Weighted clusters for the spin-1/2 Heisenberg model on a bond-depleted pyrochlore lattice, J = (−0.8, 0.3, 0.3, 1)

Spins 1/2 sit on an infinite pyrochlore lattice with 1/3 of its bonds removed. Its 3D cell has eight sites (A1, A2, B1, B2, C1 to C4), and B2(0,1,−1) is B2 shifted by (0,1,−1) cells. Each cell's 16 bonds form four symmetry classes:
class 1, J₁ = −0.8: B1–C1, B1–C2, B2–C3, B2–C4 (making three-site paths)
class 2, J₂ = 0.3: A1–B1, A1–B2, A2–B1, A2–B2(0,1,−1) (making chains)
class 3, J₃ = 0.3: A1–C2(−1,0,0), A1–C4(1,0,0), A2–C1(0,1,0), A2–C3(0,0,−1) (making three-site paths)
class 4, J₄ = 1: A1–C1, A1–C3, A2–C2, A2–C4(0,1,−1) (making three-site paths)
H = Σ J Sᵢ·Sⱼ counts each bond once, with ħ = 1. Bound the ground-state energy per site, e.

Bounds are rounded outwards (lower ones down, upper ones up). Gaps and percentages come from the printed numbers.

Let c₁, c₂, c₃, c₄ be the means of ⟨S·S⟩ over each class. Then e = −0.4 c₁ + 0.15 c₂ + 0.15 c₃ + 0.5 c₄. Adding angular momenta shows −c₁ ≥ −1/4 on a bond, c₂ + 2c₄ ≥ −5/4 on a three-arm star (A1, B1, C1, C3), c₃ + 2c₄ ≥ −5/4 on a three-arm star (A1, C1, C3, C2(−1,0,0)) and 2c₂ + 2c₄ ≥ −3/2 on a four-arm star (A1, B1, B2, C1, C3). Multiplying by 0.4, 0.05, 0.15 and 0.05 and summing gives e ≥ −0.4250.

Any state bounds e from above. These repeat a unit along the given cell vectors, perhaps with commuting or disjoint gates on top, so that interval arithmetic can evaluate them on the infinite lattice.
optimized unit | repeated by | e ≤
eight unentangled spins | (1,0,0) (0,1,0) (0,0,1) | −0.3 + 10⁻⁶
eight spins with 16 commuting gates exp(−iθSᶻSᶻ), one a bond, in local axes | (1,0,0) (0,1,0) (0,0,1) | −0.3773
one 16-site cluster | (1,1,0) (1,−1,0) (0,0,1) | −0.3768
one 16-site cluster joined by four 4-site gates | (1,1,0) (1,−1,0) (0,0,1) | −0.3813

For Anderson's cluster bound, spread one cell's total couplings, −3.2 for c₁, 1.2 for c₂, 1.2 for c₃ and 4 for c₄, over the matching terms in a cluster, to make an operator W. Averaged over its symmetry copies, ⟨W⟩ = 8e in the ground state, so e ≥ λ/8 for its lowest eigenvalue λ. The weights can be tuned, and other terms added with weights that cancel over equivalent places, since neither changes that average. These are five of 46 clusters tried with tuned weights, each the best trade-off of bound and simplicity in its size range, except V, picked as a weaker contrast:
I, a triangle with three of its seven neighbours: A1, B1, C1, B2, C3, C2(−1,0,0)
II, a class-3 bond with six of its seven neighbours: A1, C2(−1,0,0), B1, C1, B2, C3, A2(−1,0,0), C4(1,0,0)
III, A1 with its six neighbours and four further sites: A1, B1, B2, C1, C3, C2(−1,0,0), C4(1,0,0), B1(−1,0,0), B2(1,0,0), A2(−1,0,0), A2(1,−1,1)
IV, A1 with its six neighbours and six further sites: A1, B1, B2, C1, C3, C2(−1,0,0), C4(1,0,0), B1(−1,0,0), B2(1,0,0), A2(−1,0,0), A2(1,−1,1), C2, C4
V, B1 with its four neighbours and eight further sites: B1, A1, A2, C1, C2, C3, C4(0,1,−1), B2, B2(0,1,−1), C1(0,1,0), C2(−1,0,0), A1(1,0,0), A2(0,−1,0)

The table has certified lower bounds on e, with the number of free weights in brackets. The gap is from a row's best bound to the best trial state's energy, relative to that energy's magnitude, 0.3813.
cluster | sites | bonds by class | equal weights | tuned weights | added pair terms | added four-site terms | gap | seconds
I | 6 | 2+2+1+2 | −0.3952 | −0.3952 (3) | −0.3952 (4) | −0.3952 (10) | 3.6% | 0.1
II | 8 | 2+2+2+3 | −0.4307 | −0.3890 (5) | −0.3888 (10) | −0.3888 (58) | 2.0% | 0.2
III | 11 | 4+4+2+4 | −0.4261 | −0.3874 (3) | none free | none free | 1.6% | 0.3
IV | 13 | 6+4+2+4 | −0.4286 | −0.3874 (4) | −0.3873 (5) | not run | 1.6% | 2
V | 13 | 4+4+4+4 | −0.4013 | −0.3934 (4) | −0.3934 (5) | not run | 3.2% | 1
On IV, tuned weights close 87% of the gap from −0.4286 and added pair terms 0.21%. The 11 sites of III beat the 13 of V by 0.006.

Number the sites of III from 1 to 11. Each row's terms share its weight evenly.
for | terms | equal weight | mean in a ground state of that W | tuned weight
c₁ | 2–4, 3–5 | −1.6 | 0.238 | 1
c₁ | 6–8, 7–9 | −1.6 | 0.223 | −4.2
c₂ | 1–2, 1–3 | 0.6 | −0.263 | 1.8
c₂ | 8–10, 9–11 | 0.6 | −0.352 | −0.6
c₃ | 1–6, 1–7 | 1.2 | −0.180 | 1.2
c₄ | 1–4, 1–5 | 2 | −0.433 | 3.3
c₄ | 6–10, 7–11 | 2 | −0.611 | 0.7
Equal weights let c₄ be −0.611 on 6–10 but −0.433 on the equivalent 1–4. Tuning gives these two terms the weights 0.35 and 1.7, and both means become −0.441 in a mixture of the tuned W's lowest states. For total Sᶻ = 1/2, 3/2, 5/2, 7/2, 9/2, W's lowest levels are −3.0996, −3.0996, −3.0996, −3.0485, −2.9868, and no other sector goes below the least of them. With these rounded weights, interval Cholesky factorization proves W ≥ −3.0996, so e ≥ −0.3875. The table's −0.3874 comes from a separate certificate, with the weights tuned to seven decimals.

The best lower bound is the table's entry for IV with added pair terms, whose certificate isn't printed. So −0.3873 ≤ e ≤ −0.3813, which is 0.0813 to 0.0873 below the unentangled state's −0.3. Quantum Monte Carlo on 1152 sites at temperature 1/40 gives an uncertified −0.3818 ± 0.0001, 92% of the way from the lower bound to the upper.
uncertified mean | optimum of cluster IV | best trial state | difference × coefficient in e
c₁ | 0.2360 | 0.2319 | 0.0016
c₂ | −0.2678 | −0.2582 | 0.0014
c₃ | −0.2138 | −0.1896 | 0.0036
c₄ | −0.4412 | −0.4429 | −0.0009
The last column adds up to 0.0057, which differs from cluster IV's gap of 0.0060 owing to rounding.

Retuning cluster IV, without added terms, at other values of J₁ gives these bounds, beside its uncertified means:
J₁ | e ≥ | c₁ | c₂ | c₃ | c₄
−1.4 | −0.4590 | 0.24 | −0.29 | −0.21 | −0.43
−1.2 | −0.4350 | 0.24 | −0.28 | −0.21 | −0.43
−1 | −0.4111 | 0.24 | −0.28 | −0.21 | −0.44
−0.6 | −0.3638 | 0.23 | −0.26 | −0.21 | −0.45
−0.4 | −0.3406 | 0.23 | −0.25 | −0.21 | −0.45
0 | −0.2953 | 0.22 | −0.22 | −0.21 | −0.46
Used as a trial state at another J₁, the original ground state has energy e + (0.5 c₁)(J₁ + 0.8), which can't be below that row's bound. Since e ≤ −0.3813, J₁ = 0 gives c₁ ≥ (−0.2953 + 0.3813)/0.4 ≥ 0.215.